The mixture A₆B₂ in a two-dimensional trap, with Gaussian forces

Six bosons A of mass 1 and two bosons B of mass 3 move in ℝ², each with p²/2m + ½mx² (ħ = ω = 1). A pair at distance r has V = exp(−r²) for AA, V = 0.5 exp(−r²) for AB and V = 0.5 exp(−r²) for BB. E is the ground-state energy.

Bounds, including those on the pairs' levels, are rounded outwards (lower ones down, upper ones up). The gap and its percentage come from the printed numbers.

The total mass is 6 + 6 = 12. Post's identity makes H − 1 a sum of pair terms ½wp² + ½kr² + V, with k = mm′/12 and w = (m + m′)²/(12mm′). Bazley's projection certifies their levels.
pair | number | k | w | √(wk) | first order | level ≥
AA | 15 | 1/12 | 1/3 | 0.1667 | 0.1667 + 0.3333 | 0.3483
AB | 12 | 1/4 | 4/9 | 0.3333 | 0.3333 + 0.2143 | 0.5195
BB | 1 | 3/4 | 1/3 | 0.5000 | 0.5000 + 0.3000 | 0.7828
So E ≥ 1 + 15 × 0.3483 + 12 × 0.5195 + 0.7828 = 13.2413.

The internal kinetic energy of A₆ and B₂ can be reshared, since any normalized mix of pᵢ − P/N, pⱼ − P′/N′ and two species' relative momentum is conjugate to r, with P and P′ their total momenta. A share s from N bosons of total mass M gives like pairs w = 4s/M, and n unlike pairs √w = Σ√(s(N − 1)²/Mn) + √((M + M′)²/12MM′n). A gives 0.57 (was 1/2) to AA and 0.43 (was 1/2) to AB; B gives 0.46 (was 1/2) to AB and 0.54 (was 1/2) to BB (0.25 s to optimize).
pair | w, rounded down | √(wk) | first order | level ≥
AA | 0.57 × 2/3 ≥ 0.38000 | 0.1780 | 0.1780 + 0.3189 | 0.3578
AB | [√(0.43 × 25/72) + √(0.46 × 1/72) + √(1/36)]² ≥ 0.40068 | 0.3165 | 0.3165 + 0.2207 | 0.5072
BB | 0.54 × 2/3 ≥ 0.36000 | 0.5196 | 0.5196 + 0.2954 | 0.7982
Now E ≥ 1 + 15 × 0.3578 + 12 × 0.5072 + 0.7982 = 13.2516.

From above take exp(−½Σar²), with a = 0.023 for AA, 0.2 for AB and 0.59 for BB. A pair has ⟨r²⟩ = R and ⟨exp(−r²)⟩ = (1 + R)^(−1), where R is its resistance in a network of conductances a. Modes within A have stiffness 6 × 0.023 + 2 × 0.2 = 0.538 and within B have stiffness 6 × 0.2 + 2 × 0.59 = 2.38. Energies are rounded up.
pair | R | (1/2)a(1/m + 1/m′) | (1/2)kR | ⟨V⟩ | all such pairs
AA | 2/0.538 ≈ 3.717 | 0.0230 | 0.1549 | 0.2120 | 5.8485
AB | (5/6)/0.538 + (1/2)/2.38 + 1/2.400 ≈ 2.176 | 0.1334 | 0.2720 | 0.1575 | 6.7548
BB | 2/2.38 ≈ 0.8403 | 0.1967 | 0.3152 | 0.2717 | 0.7836
With the centre of mass, E ≤ 14.3869.

So 13.2516 ≤ E ≤ 14.3869. The gap 1.1353 is 21% of the trial state's Σ|⟨V⟩| = 5.34, and resharing gained little. Gaussians of the unrounded widths overshoot the reshared levels by totals of 0.9031 for AA, 0.1726 for AB and 0.0029 for BB, leaving 0.0567 for the trial state's extra kinetic energy and rounding.

Changing only AB gives:
V for AB | A's share to AB | Post | reshared | upper
−0.5 exp(−r²) | 0.69 | 8.130 | 8.323 | 10.249
0.25 exp(−r²) | 0.5 | 12.209 | 12.209 | 13.427
exp(−r²) | 0.4 | 14.828 | 14.852 | 16.165